Counting the levels of a Coulomb potential with an exponential core

In the continuum in three dimensions, H = −½∇² + V(r) in atomic units, with V(r) = −1/r + 0.5e^(−0.5r). For E = −0.01, −0.02 and −0.04, limit the number N(ℓ) of levels below E with angular momentum ℓ, and the total Σ(2ℓ + 1)N(ℓ).

Limits and their constants are rounded outwards to the digits shown (lower ones down, upper ones up), before being turned into whole counts. The tables' limits and the percentages come from the printed numbers.

In t = ln r, N(ℓ) counts the levels of −d²/dt² − q below −λ², where λ = ℓ + ½ and q = r²(E − V)/0.5. At E = −0.01, q = 2r − 0.02r² − r²e^(−0.5r), which peaks at r ≈ 50 and vanishes at 100. As q ≤ 50 ≤ 7.5², only ℓ ≤ 6 can count (Hardy). Each nodal interval needs its own share of ∫q₊^p dt, where q₊ = max(q, 0) (Bargmann for p = 1, otherwise Glaser–Martin–Grosse–Thirring):
∫q₊ dt ≈ 96.000, times 1/2, gives N ≤ 48.01/λ
∫q₊² dt ≈ 3279.2, times 3/16, gives N ≤ 614.9/λ³
∫q₊⁴ dt ≈ 5698500, times 945/8192, gives N ≤ 657400/λ⁷
∫√q₊ dt ≈ 21.241, times 2/π, gives N ≤ 13.53, as V is monotonic (Calogero–Cohn)
Solvable wells in t, with y ∝ r^b, give both limits. Morse's c + A(2y − y²) has ⌈(√A − √(λ² − c))/|b| − ½⌉ levels. A negative count means none. Interval arithmetic proves:
(a) Aimed at ℓ = 0, y = r/50 allows q ≥ −2.49 + 52(2y − y²), so N ≥ ⌈6.711 − √(λ² + 2.49)⌉.
(b) Aimed at ℓ = 0, y = r/50 allows q ≤ 50(2y − y²), so N ≤ ⌈6.572 − λ⌉.
The table has the three integral limits that depend on λ, which are to be rounded down, and the lettered ones, which are to be rounded up. Then come the range that all the limits prove, Calogero and Cohn's included, and the true N from a validated node count.
ℓ | p=1 | p=2 | p=4 | (a) | (b) | proved | N
0 | 96.1 | 4920 | 84200000 | 5.05 | 6.08 | 6–7 | 6
1 | 32.1 | 183 | 38500 | 4.53 | 5.08 | 5–6 | 5
2 | 19.3 | 39.4 | 1080 | 3.75 | 4.08 | 4–5 | 4
3 | 13.8 | 14.4 | 103 | 2.87 | 3.08 | 3–4 | 4
4 | 10.7 | 6.75 | 17.6 | 1.94 | 2.08 | 2–3 | 3
5 | 8.73 | 3.70 | 4.32 | 0.98 | 1.08 | 1–2 | 2
6 | 7.39 | 2.24 | 1.35 | 0.02 | 0.08 | 1 | 1
The total, 131, is bracketed by 6 + 15 + 20 + 21 + 18 + 11 + 13 = 104 and 7 + 18 + 25 + 28 + 27 + 22 + 13 = 140. For ℓ ≤ 6, Bargmann alone allows 647, and all the integrals 308. Numerically, as λ rises from ½, N drops at λ ≈ 1.1686, 2.3402, 3.5005, 4.5587, 5.5700 and 6.5710. These have Σλ ≈ 23.7090 and Σλ³ ≈ 608.575, which are 49% and 99% of their Lieb–Thirring limits, 48.01 and 614.9.

At E = −0.02, q = 2r − 0.04r² − r²e^(−0.5r), which peaks at r ≈ 25 and vanishes at 50.0. As q ≤ 25 ≤ 5.5², only ℓ ≤ 4 can count. The integrals are about 46.000001, 783.01, 346055 and 14.716, so N ≤ 23.01/λ, 146.9/λ³, 39920/λ⁷ and 9.37.
(a) Aimed at ℓ = 3, y = r/25 allows q ≥ −3.14 + 28(2y − y²), so N ≥ ⌈4.791 − √(λ² + 3.14)⌉.
(b) Aimed at ℓ = 0, y = (r/25)^(5/4) allows q ≥ −0.01 + 25(2y − y²), so N ≥ ⌈3.500 − 4√(λ² + 0.01)/5⌉.
(c) Aimed at ℓ = 0, y = r/25 allows q ≤ 25(2y − y²), so N ≤ ⌈4.500 − λ⌉.
ℓ | p=1 | p=2 | p=4 | (a) | (b) | (c) | proved | N
0 | 46.1 | 1180 | 5110000 | 2.94 | 3.09 | 4.00 | 4 | 4
1 | 15.4 | 43.6 | 2340 | 2.46 | 2.29 | 3.00 | 3 | 3
2 | 9.21 | 9.41 | 65.5 | 1.72 | 1.49 | 2.00 | 2 | 2
3 | 6.58 | 3.43 | 6.21 | 0.86 | 0.69 | 1.00 | 1 | 1
4 | 5.12 | 1.62 | 1.07 | −0.05 | −0.11 | 0.00 | 0 | 0
The total is exactly 4 + 9 + 10 + 7 = 30.

At E = −0.04, q = 2r − 0.08r² − r²e^(−0.5r), which peaks at r ≈ 13 and vanishes at 25.0. As q ≤ 12.23 ≤ 3.5², only ℓ ≤ 2 can count. The integrals are about 21.0002, 165.69, 17159 and 10.072, so N ≤ 10.51/λ, 31.07/λ³, 1980/λ⁷ and 6.42.
(a) Aimed at ℓ = 2, y = r/13 allows q ≥ −4.79 + 17(2y − y²), so N ≥ ⌈3.623 − √(λ² + 4.79)⌉.
(b) Aimed at ℓ = 0, y = (r/14)^(5/4) allows q ≥ 11(2y − y²), so N ≥ ⌈2.153 − 4λ/5⌉.
(c) Aimed at ℓ = 0, y = r/13 allows q ≤ 13(2y − y²), so N ≤ ⌈3.106 − λ⌉.
ℓ | p=1 | p=2 | p=4 | (a) | (b) | (c) | proved | N
0 | 21.1 | 249 | 254000 | 1.37 | 1.75 | 2.61 | 2–3 | 3
1 | 7.01 | 9.21 | 116 | 0.96 | 0.95 | 1.61 | 1–2 | 2
2 | 4.21 | 1.99 | 3.25 | 0.30 | 0.15 | 0.61 | 1 | 1
The total, 14, is bracketed by 2 + 3 + 5 = 10 and 3 + 6 + 5 = 14.

Where the rounded working above lands on a short decimal, the bound is taken one unit further out, to allow for the digits not shown.